Moment hierarchy for the spin-1/2 Heisenberg model on a partly diamond-decorated square-octagon lattice, J = (1, 1, 1)

Spins 1/2 sit on the infinite square-octagon lattice with each bond of one kind replaced by a bonded pair of sites, each joined to both its ends. Its 2D cell has twelve sites (A1 to A4, B1 to B8), and A3(0,−1) is A3 shifted by (0,−1) cells. Each cell's 22 bonds form three symmetry classes:
class 1, J₁ = 1: A1–B1, A1–B2, A1–B4, A1–B6, A2–B1, A2–B3, A2–B4, A2–B7, A3–B3, A3–B5, A3–B7, A3–B8, A4–B2, A4–B5, A4–B6, A4–B8 (making 12-site groups)
class 2, J₂ = 1: B1–B4, B2–B6, B3–B7, B5–B8 (making dimers)
class 3, J₃ = 1: A1–A3(0,−1), A2–A4(1,0) (original bonds, making dimers)
H = Σ J Sᵢ·Sⱼ counts each bond once, with ħ = 1. Bound the ground-state energy per site, e.

Bounds and proved ranges are rounded outwards (lower ends down, upper ends up), and a tiny safety margin can shift even round values. Gaps and percentages come from the printed numbers.

Let c₁, c₂, c₃ be the means of ⟨S·S⟩ over each class. Then e = (4/3)c₁ + (1/3)c₂ + (1/6)c₃. Adding angular momenta shows 4c₁ + c₃ ≥ −7/4 on a five-arm star (A1, B1, B2, B4, B6, A3(0,−1)) and 2c₁ + c₂ ≥ −3/4 on a triangle (A2, B1, B4). Multiplying by 1/6 and 1/3 and summing gives e ≥ −0.5417.

Any state bounds e from above. These repeat a unit along the given cell vectors, perhaps with commuting or disjoint gates on top, so that interval arithmetic can evaluate them on the infinite lattice.
optimized unit | repeated by | e ≤
24 unentangled spins | (1,1) (1,−1) | −0.2916
24 spins with 44 commuting gates exp(−iθSᶻSᶻ), one a bond, in local axes | (1,1) (1,−1) | −0.4102
two 12-site clusters | (1,1) (1,−1) | −0.4188
two 12-site clusters joined by four 4-site gates | (1,1) (1,−1) | −0.4253

The matrix ⟨P†Q⟩ over any list of operators is positive semidefinite in every state. A ground state averaged over symmetries keeps its energy, so entries can be equated under translations and 16 point operations, and many vanish or coincide by spin symmetries and time reversal. Optimizing over the remaining entries, or moments, is a semidefinite program, whose dual certificate is verified in interval arithmetic. Lists are centred on A1 and B1, with 1 included, and reach is the sum of an operator's sites' distances from the centre, in bonds. For example, with A1, B1, A3(0,−1) as sites 0 to 2, the matrix's real part, summed over components, includes
P \ Q | S₀ | S₁ | S₂ | iS₀×S₁ | iS₀×S₂
S₀ | 3/4 | c₁ | c₃ | −c₁ | −c₃
S₁ | c₁ | 3/4 | ⟨S₁·S₂⟩ | c₁ | 0
S₂ | c₃ | ⟨S₁·S₂⟩ | 3/4 | 0 | c₃
iS₀×S₁ | −c₁ | c₁ | 0 | 3/8 − (1/2)c₁ | (1/2)⟨S₁·S₂⟩
iS₀×S₂ | −c₃ | 0 | c₃ | (1/2)⟨S₁·S₂⟩ | 3/8 − (1/2)c₃

rung | operators added (how many at each centre) | moments | e ≥ | relative gap to −0.4253 | uncertified c₁, c₂, c₃ | seconds
1 | Sᵢ to reach 1 (6+4) | 7 | −0.8751 | 106% | −0.750, 0.748, −0.750 | <0.1
2 | Sᵢ to reach 5 (49+48) | 99 | −0.8751 | 106% | −0.749, 0.748, −0.750 | <0.1
3 | Sᵢ·Sⱼ on bonds to reach 8 (53+44) | 249 | −0.5654 | 33% | −0.362, −0.026, −0.445 | 0.1
4 | Sᵢ×Sⱼ on bonds to reach 8 (53+44) | 539 | −0.4771 | 12% | −0.272, −0.194, −0.297 | 0.4
5 | rank-2 SᵢSⱼ on bonds to reach 8 (53+44) | 539 | −0.4743 | 12% | −0.303, −0.065, −0.295 | 0.5
6 | products of spins two steps apart to reach 3 (42+39) | 968 | −0.4577 | 7.6% | −0.297, −0.057, −0.257 | 1
7 | three-spin products to reach 3 (72+40) | 1397 | −0.4407 | 3.6% | −0.299, −0.003, −0.248 | 2
8 | Sᵢ·Sⱼ on bonds to reach 9 (74+64); Sᵢ×Sⱼ on bonds to reach 10 (78+72); rank-2 SᵢSⱼ on bonds to reach 9 (74+64); products of spins two steps apart to reach 4 (96+81); three-spin products to reach 7 (176+144) | 4473 | −0.4389 | 3.2% | −0.298, −0.003, −0.243 | 23
Rank 2 is the symmetric traceless part of the tensor product, and pairs two steps apart get all three products. Three-spin products live on connected triples, as Sᵢ(Sⱼ·Sₖ) and Sᵢ·(Sⱼ×Sₖ). The levels of a four-arm star require 3c₁ + c₃ ≥ −1.5, but rungs 1, 2 and 3 have −3.000, −2.997 and −1.531. Rung 4 has −1.113.

Starting from rung 7's −0.4407, each group of operators is either dropped or extended by one shell, and the extensions' gains were used to choose rung 8:
operators | e ≥ if dropped | next reach (how many) | moments | e ≥ if extended
Sᵢ | −0.4449 | 6 (68+68) | 1630 | −0.4407
Sᵢ·Sⱼ on bonds | −0.4408 | 9 (74+64) | 1520 | −0.4407
Sᵢ×Sⱼ on bonds | −0.4448 | 9 (74+64) | 1642 | −0.4405
rank-2 SᵢSⱼ on bonds | −0.4407 | 9 (74+64) | 1765 | −0.4407
products of spins two steps apart | −0.4430 | 4 (96+81) | 1842 | −0.4400
three-spin products | −0.4577 | 4 (80+64) | 1531 | −0.4403
Dropping three-spin products costs most, 0.017 or 110% of that rung's gap. Of the extensions that were run, that of products of spins two steps apart gains most, 0.0007 or 4.5% of that rung's gap. Adding Sᵢ·Sⱼ on bonds gained 0.3097 at first, but only 0.0001 of that is lost by dropping them now.

Rung 8 raises the −0.5417 worked out above to −0.4389, with a separate certificate that isn't printed. So −0.4389 ≤ e ≤ −0.4253, which is 0.1337 to 0.1473 below the unentangled state's −0.2916. Diagonalizing 12 sites with periods (1,0) (0,1) gives an uncertified −0.4351. Minimizing and maximizing a mean under rung 7 and e ≤ −0.4253 bounds it too.
symmetry-averaged mean | rung 8, uncertified | best trial state | proved range
c₁ | −0.298 | −0.356 | −0.367 to −0.191
c₂ | −0.003 | 0.250 | ≥ −0.332
c₃ | −0.243 | −0.202 | −0.432 to −0.057
S·S on A1–A2 (2 steps) | 0.156 | not run | −0.008 to 0.236
S·S on A1–B3(0,−1) (2 steps) | 0.150 | not run | 0.000 to 0.233
S·S on A1–B3 (3 steps) | −0.087 | not run | −0.249 to 0.105
S·S on A1–A2(−1,0) (3 steps) | −0.106 | not run | not run
S·S on A1–A3 (4 steps) | 0.071 | not run | not run

At other values of J₃, rung 7 and a state with commuting gates, its repeating unit and angles chosen afresh for each row, give these bounds, beside the rung's uncertified means:
J₃ | e ≥ | e ≤ | relative gap | c₁ | c₂ | c₃ | S·S on A1–A2
0.25 | −0.4183 | −0.3850 | 8.6% | −0.27 | −0.17 | −0.09 | 0.13
0.5 | −0.4236 | −0.3924 | 8.0% | −0.29 | −0.07 | −0.16 | 0.15
0.75 | −0.4312 | −0.4008 | 7.6% | −0.30 | −0.02 | −0.21 | 0.16
1.25 | −0.4519 | −0.4207 | 7.4% | −0.29 | −0.01 | −0.29 | 0.15
1.5 | −0.4648 | −0.4323 | 7.5% | −0.27 | −0.05 | −0.33 | 0.14
2 | −0.5001 | −0.4587 | 9.0% | −0.0001 | −0.75 | −0.75 | 0.00